Moment hierarchy for a compass–Heisenberg-type model on the dice lattice, K = (1, 1), J = −0.2

Spins 1/2 with Pauli matrices σ = (X, Y, Z) sit on the infinite dice lattice (the dual of the tiling 3.6.3.6). Its 2D cell has three sites (A, B1, B2), and B1(0,1) is B1 shifted by (0,1) cells. Each cell's six bonds form two symmetry classes:
class 1, K₁ = 1: x-bonds A–B1, A–B1(0,1), A–B2, A–B2(0,−1) (making one-dimensional strands)
class 2, K₂ = 1: y-bond A–B1(1,0); z-bond A–B2(−1,0) (making three-site paths)
H = Σ K σᵞᵢσᵞⱼ + J Σ σᵢ·σⱼ counts each bond once, with J = −0.2. Here γ is the bond's own axis. Bound the ground-state energy per site, e.

Bounds and proved ranges are rounded outwards (lower ends down, upper ends up). Gaps and percentages come from the printed numbers.

Let k₁, k₂ be the means of ⟨σᵞσᵞ⟩ over each class and c₁, c₂ those of ⟨σ·σ⟩ over each class. Then e = (4/3)k₁ + (2/3)k₂ − (4/15)c₁ − (2/15)c₂. A symmetry that permutes the bonds' axes permutes X, Y and Z with them, by a rotation that includes time reversal if the permutation is odd. One bond is diagonal in Bell states, with levels −0.4, −1.2, 0.8, 0.8. Term by term, e ≥ −2 × 1.2 = −2.4000.

Any state bounds e from above. These repeat a unit along the given cell vectors, perhaps with commuting or disjoint gates on top, so that interval arithmetic can evaluate them on the infinite lattice.
optimized unit | repeated by | e ≤
six unentangled spins | (2,−1) (0,1) | −1.2 + 10⁻⁶
six spins with 12 commuting gates exp(−iθSᶻSᶻ), one a bond, in local axes | (2,−1) (0,1) | −1.2914
one 16-site and two 1-site clusters | (2,0) (2,−3) | −1.2708
one 12-site cluster joined by three 4-site gates | (2,0) (0,2) | −1.2926

The matrix ⟨P†Q⟩ over any list of operators is positive semidefinite in every state. A ground state averaged over symmetries keeps its energy, so entries can be equated under translations and 4 point operations, and many vanish or coincide by spin symmetries and time reversal. Optimizing over the remaining entries, or moments, is a semidefinite program, whose dual certificate is verified in interval arithmetic. Lists are centred on A and B1, with 1 included, and reach is the sum of an operator's sites' distances from the centre, in bonds. For example, with A, B1, B1(1,0), B2(−1,0) as sites 0 to 3, the matrix's real part includes
P \ Q | X₀ | X₁ | X₂ | iZ₀Y₂ | iZ₀Y₃
X₀ | 1 | k₁ | ⟨X₀X₂⟩ | k₂ | ⟨Y₀Y₃⟩
X₁ | k₁ | 1 | ⟨X₁X₂⟩ | 0 | 0
X₂ | ⟨X₀X₂⟩ | ⟨X₁X₂⟩ | 1 | −⟨Y₀Y₃⟩ | 0
iZ₀Y₂ | k₂ | 0 | −⟨Y₀Y₃⟩ | 1 | ⟨Y₂Y₃⟩
iZ₀Y₃ | ⟨Y₀Y₃⟩ | 0 | 0 | ⟨Y₂Y₃⟩ | 1

rung | operators added (how many at each centre) | moments | e ≥ | relative gap to −1.2926 | uncertified k₁, k₂, c₁, c₂ | seconds
1 | X, Y, Z to reach 1 (21+12); H's own bond strings to reach 1 (18+9) | 24 | −1.3382 | 3.5% | −0.89, −0.29, −0.56, 0.82 | <0.1
2 | X, Y, Z to reach 2 (39+48) | 71 | −1.3382 | 3.5% | −0.89, −0.29, −0.56, 0.82 | <0.1
3 | other Pauli strings on bonds to reach 1 (36+18) | 71 | −1.3099 | 1.3% | −0.90, −0.24, −0.64, 0.88 | <0.1
4 | products of spins two steps apart to reach 2 (189+135) | 856 | −1.3019 | 0.72% | −0.91, −0.22, −0.68, 0.91 | 0.6
5 | three-spin products to reach 2 (405+81) | 856 | −1.2973 | 0.36% | −0.92, −0.21, −0.70, 0.93 | 0.8
6 | H's own bond strings to reach 5 (126+117); other Pauli strings on bonds to reach 5 (252+234); three-spin products to reach 3 (729+486) | 6766 | −1.2940 | 0.11% | −0.92, −0.20, −0.71, 0.94 | 89
Three-spin products live on connected triples.

Starting from rung 5's −1.2973, each group of operators is either dropped or extended by one shell, and the extensions' gains were used to choose rung 6:
operators | e ≥ if dropped | next reach (how many) | moments | e ≥ if extended
X, Y, Z | −1.2973 | 3 (93+75) | 2650 | −1.2972
H's own bond strings | −1.2973 | 3 (54+54) | 1831 | −1.2964
other Pauli strings on bonds | −1.2973 | 3 (108+108) | 2125 | −1.2954
products of spins two steps apart | −1.3022 | not run | – | –
three-spin products | −1.3019 | 3 (729+486) | 2992 | −1.2945
Dropping products of spins two steps apart costs most, 0.0049 or 104% of that rung's gap. Of the extensions that were run, that of three-spin products gains most, 0.0028 or 60% of that rung's gap. Adding other Pauli strings on bonds gained 0.0283 at first, but none of that is lost by dropping them now.

Rung 6 raises the −2.4000 found by hand to −1.2940, with a separate certificate that isn't printed. So −1.2940 ≤ e ≤ −1.2926. Diagonalizing 12 sites with periods (2,−1) (0,2) gives an uncertified −1.2939. Minimizing and maximizing a mean under rung 5 and e ≤ −1.2926 bounds it too.
symmetry-averaged mean | rung 6, uncertified | best trial state | proved range
k₁ | −0.920 | −0.923 | −0.949 to −0.875
k₂ | −0.199 | −0.194 | −0.263 to −0.153
c₁ | −0.715 | −0.726 | not run
c₂ | 0.936 | 0.946 | 0.847 to 0.968

At other values of J, rung 5 and a state with commuting gates, its repeating unit and angles chosen afresh for each row, give these bounds, beside the rung's uncertified means:
J | e ≥ | e ≤ | relative gap | k₁ | k₂ | c₁ | c₂
−0.8 | −1.5644 | −1.4713 | 6.3% | −0.28 | 0.16 | 0.80 | 0.83
−0.6 | −1.3126 | −1.2537 | 4.7% | −0.66 | −0.17 | 0.03 | 0.75
−0.4 | −1.2665 | −1.2484 | 1.4% | −0.83 | −0.24 | −0.39 | 0.80
0 | −1.3912 | −1.3885 | 0.19% | −0.96 | −0.18 | −0.96 | −0.18
0.2 | −1.8457 | −1.8389 | 0.37% | −0.93 | −0.20 | −1.09 | −1.35
0.6 | −2.8255 | −2.7933 | 1.2% | −0.87 | −0.24 | −1.20 | −1.36